(A + E)⊗e pseudo-Jahn–Teller model: fourth level of a sector

A level |s⟩ (σz = −1) and two degenerate levels |i⟩ (σz = +1) are mixed by two degenerate vibrations aᵢ. Their number of quanta, N = Σaᵢ†aᵢ, has no cut-off, and in units of one quantum
H = N + 0.25σz + 0.8Σᵢ(|s⟩⟨i| + |i⟩⟨s|)(aᵢ + aᵢ†).
Enclose the fourth-lowest eigenvalue E among the states that H connects to |s⟩ with no quanta.

Bounds are rounded outwards (lower ones down, upper ones up). Gaps come from the printed numbers.

Rotations and reflections leave one state for each N: (Σaᵢ†²)ʲ on the starting state for N = 2j, and Σaᵢ†|i⟩⟨s| on that for N = 2j+1. Raising an |s⟩ state gives Σaᵢaᵢ† = N + 2 as the squared norm, and lowering it gives N. In this chain d(n) = ⟨n|H|n⟩ and β(n) = ⟨n−1|H|n⟩², counting sites from 0.
d(2j) = 2j − 0.25, β(2j) = 0.64(2j).
d(2j+1) = (2j+1) + 0.25 = 2j + 1.25, β(2j+1) = 0.64(2j+2).
Thus d = −0.25, 1.25, 1.75, 3.25, 3.75, 5.25, 5.75, 7.25, … and β = 0, 1.28, 1.28, 2.56, 2.56, 3.84, 3.84, 5.12, ….

For any weight q > 0, a link can lower the energy by at most qψ(n)² + (β/q)ψ(n−1)², by a completed square. So H ≥ diag R, with R(n) = d(n) − q(n) − β(n+1)/q(n+1) and q(0) = 0. For the tail, q(2j) = 0.4(2j) and q(2j+1) = 0.4(2j+2) give
R(2j) = 2j − 0.25 − 0.4(2j) − 1.6 = 1.2j − 1.85,
R(2j+1) = 2j + 1.25 − 0.4(2j+2) − 1.6 = 1.2j − 1.15.
Beyond site 11, R(n) ≥ R(12) = 5.35 ≥ x = 2.371, so there the pivots of H − x, eliminated inwards by p(n) = d(n) − x − β(n+1)/p(n+1), are at least q(n). From q(12) = 4.8, rounding down:
p(11): 8.879 − 7.68/4.8 → 7.279
p(10): 7.379 − 7.68/7.279 → 6.323
p(9): 6.879 − 6.4/6.323 → 5.866
p(8): 5.379 − 6.4/5.866 → 4.287
p(7): 4.879 − 5.12/4.287 → 3.684
p(6): 3.379 − 5.12/3.684 → 1.989
p(5): 2.879 − 3.84/1.989 → 0.948
p(4): 1.379 − 3.84/0.948 → −2.672
p(3): 0.879 + 2.56/2.672 → 1.837
p(2): −0.621 − 2.56/1.837 → −2.015
p(1): −1.121 + 1.28/2.015 → −0.486
p(0): −2.621 + 1.28/0.486 → 0.012
With three negative pivots, Sylvester's law of inertia allows at most three levels below x, so E ≥ 2.371.

Cutting the chain after site 11 can only raise each level (Ritz). At x = 2.373, rounding up:
p(11): 8.877 → 8.877
p(10): 7.377 − 7.68/8.877 → 6.512
p(9): 6.877 − 6.4/6.512 → 5.895
p(8): 5.377 − 6.4/5.895 → 4.292
p(7): 4.877 − 5.12/4.292 → 3.685
p(6): 3.377 − 5.12/3.685 → 1.988
p(5): 2.877 − 3.84/1.988 → 0.946
p(4): 1.377 − 3.84/0.946 → −2.682
p(3): 0.877 + 2.56/2.682 → 1.832
p(2): −0.623 − 2.56/1.832 → −2.02
p(1): −1.123 + 1.28/2.02 → −0.489
p(0): −2.623 + 1.28/0.489 → −0.005
Four are negative, so E < 2.373.

Likewise, with more digits and enough sites to converge, for levels 1 to 5:
level | uncoupled | lower | upper
1 | −0.25 | −1.0233 | −1.0232
2 | 1.25 | 0.1966 | 0.1967
3 | 1.75 | 1.4495 | 1.4496
4 | 3.25 | 2.3721 | 2.3722
5 | 3.75 | 3.2836 | 3.2837
Levels 4 and 5 stay at least 0.911 apart.

Levels 3 to 5 have the mean spacing D ≈ 0.917. Each row is a separate certificate, whose pivots keep more digits than the worked ones.
last site kept | lower (pivots) | upper (chain cut there) | gap/D | time
3 | 0.55 (tail) | 4.41 | 4.2 | 4 ms
4 | 1.25 (tail) | 3.17 | 2.1 | 4 ms
6 | 2.34 | 2.50 | 0.17 | 4 ms
9 | 2.3704 | 2.3743 | 0.0043 | 4 ms
11 | 2.372148 | 2.372224 | 8.3e-5 | 6 ms
14 | 2.372185516 | 2.372185575 | 6.4e-8 | 4 ms
(tail): set by the least R further out.

The uncertified eigenvector's largest weights are 37% on site 1, 13% on site 5 and 13% on site 6, with ⟨N⟩ ≈ 2.92 and ⟨σz⟩ ≈ 0.281.